Is there a gap in a qutrit chain with the moves 011 ↔ 101 ↔ 110 and 012 ↔ 021?

Each site of an infinite chain has the states |0⟩, |1⟩, |2⟩, and H = Σhᵢ, where hᵢ acts on 3 consecutive sites as P₁ + 3P₂ + (1/2)P₃, with orthogonal projectors on
P₁: 3|011⟩ − 2|101⟩ − |110⟩
P₂: 2|012⟩ − |021⟩
P₃: the span of |002⟩, |121⟩, |221⟩
Bound Δ, the infimum of the positive spectrum over all finite defects and domain walls between zero-energy states.

All bounds are rounded outwards (lower ones down, upper ones up).

The moves conserve the counts N(1) and N(2). Up to period 3, the repeating patterns on which no term acts are 0, 1, 2, 02, 001 and 022.

On 4 sites, h₁+h₂ splits the strings on which it acts into connected classes. Those with the lowest nonzero levels are:
0002 (and 15 more with this spectrum): 1/2
0012 0021: [[24,−12], [−12,11]]/10, characteristic polynomial 10x² − 35x + 12, eigenvalues (35 − √745)/20, (35 + √745)/20
0111 1011 1101 1110: [[9,−6,−3,0], [−6,13,−4,−3], [−3,−4,5,2], [0,−3,2,1]]/14, eigenvalues 0 (×2), 5/7, 9/7
0112 1012 1021 1102: [[45,−30,0,−15], [−30,188,−84,10], [0,−84,42,0], [−15,10,0,5]]/70, characteristic polynomial x²(35x² − 140x + 81), eigenvalues 0 (×2), (70 − √2065)/35, (70 + √2065)/35
0121 0211: [[29,−12], [−12,6]]/10, characteristic polynomial 10x² − 35x + 3, eigenvalues (35 − √1105)/20, (35 + √1105)/20

On 5 sites, h₁+h₂+h₃ has these lowest classes:
the 10 strings connected to 00111: eigenvalues 0 (×4), 0.286, 0.671, 0.889, 1.24, …
01112 01121 10112 10121 10211 11012 11021 11102: [[45,0,−30,0,0,−15,0,0], [0,80,0,−30,0,0,−15,0], [−30,0,65,0,0,−20,0,−15], [0,−30,0,223,−84,0,10,0], [0,0,0,−84,42,0,0,0], [−15,0,−20,0,0,193,−84,10], [0,−15,0,10,0,−84,47,0], [0,0,−15,0,0,10,0,5]]/70, eigenvalues 0, 0.0159, 0.107, 0.407, 1.13, …
01201 01210 02011 02101 02110: [[168,0,0,−84,0], [0,203,0,0,−84], [0,0,45,−30,−15], [−84,0,−30,62,10], [0,−84,−15,10,47]]/70, characteristic polynomial x(700x⁴ − 5250x³ + 11960x² − 7665x + 549), eigenvalues 0, 0.0817, 0.909, 3.08, 3.43
01211 02111 (and 2 more with this spectrum): [[29,−12], [−12,6]]/10, characteristic polynomial 10x² − 35x + 3, eigenvalues (35 − √1105)/20, (35 + √1105)/20
12011 12101 12110 (and 1 more with this spectrum): [[9,−6,−3], [−6,11,2], [−3,2,8]]/14, characteristic polynomial (2x − 1)(28x² − 42x + 9), eigenvalues (21 − 3√21)/28, 1/2, (21 + 3√21)/28

Lower bounds. Let εₘ be the least nonzero level of m consecutive terms with open ends. Terms more than 2 apart commute, so their products are ≥ 0, and ‖h‖ ≤ 3. Squaring the block and adding its translates, as Knabe did, then gives Δ ≥ (mεₘ − 2² × 3)/(m − 2), which no length below makes positive. A semidefinite program also looks for a γ for which H² − γH splits into positive m-term pieces and positive distant products, so Δ ≥ γ.
m | largest matrix | εₘ ≥ | in the class of | unknowns in the program | γ | seconds
3 | 10 | 0.0158 | 01112 | 35 | fails (≈ −0.43) | 0.07
4 | 20 | 0.00531 | 001112 | 205 | fails (≈ −0.25) | 0.2
5 | 35 | 0.00529 | 0001112 | – | not run | 0.1
6 | 70 | 0.000877 | 00011112 | – | not run | 0.4

Upper bounds. H maps a finite defect in such patterns only to other shapes and positions of it, and any positive level among these is at least Δ (z is the Bloch phase per step, tried at ±1). A search of hundreds of defects for low levels gave these examples:
- …000 222… cannot move. On it H = 1/2.
- …000 1 222… and …000 21 222… form a closed class, which stays in place. On it 10H = [[24,−12], [−12,11]]. Here the lowest level is (35 − √745)/20 ≤ 0.3853.
- …111 0 111… only hops, in steps of 1. On it 14H = 14 − 4z − 4z⁻¹ − 3z² − 3z⁻². Its rank is 0 at z = 1 but 1 at z = −1. So a band rises continuously from zero, as about 1.1 times the squared change in wave number.

Hence Δ = 0, and no block of any length could give a positive bound.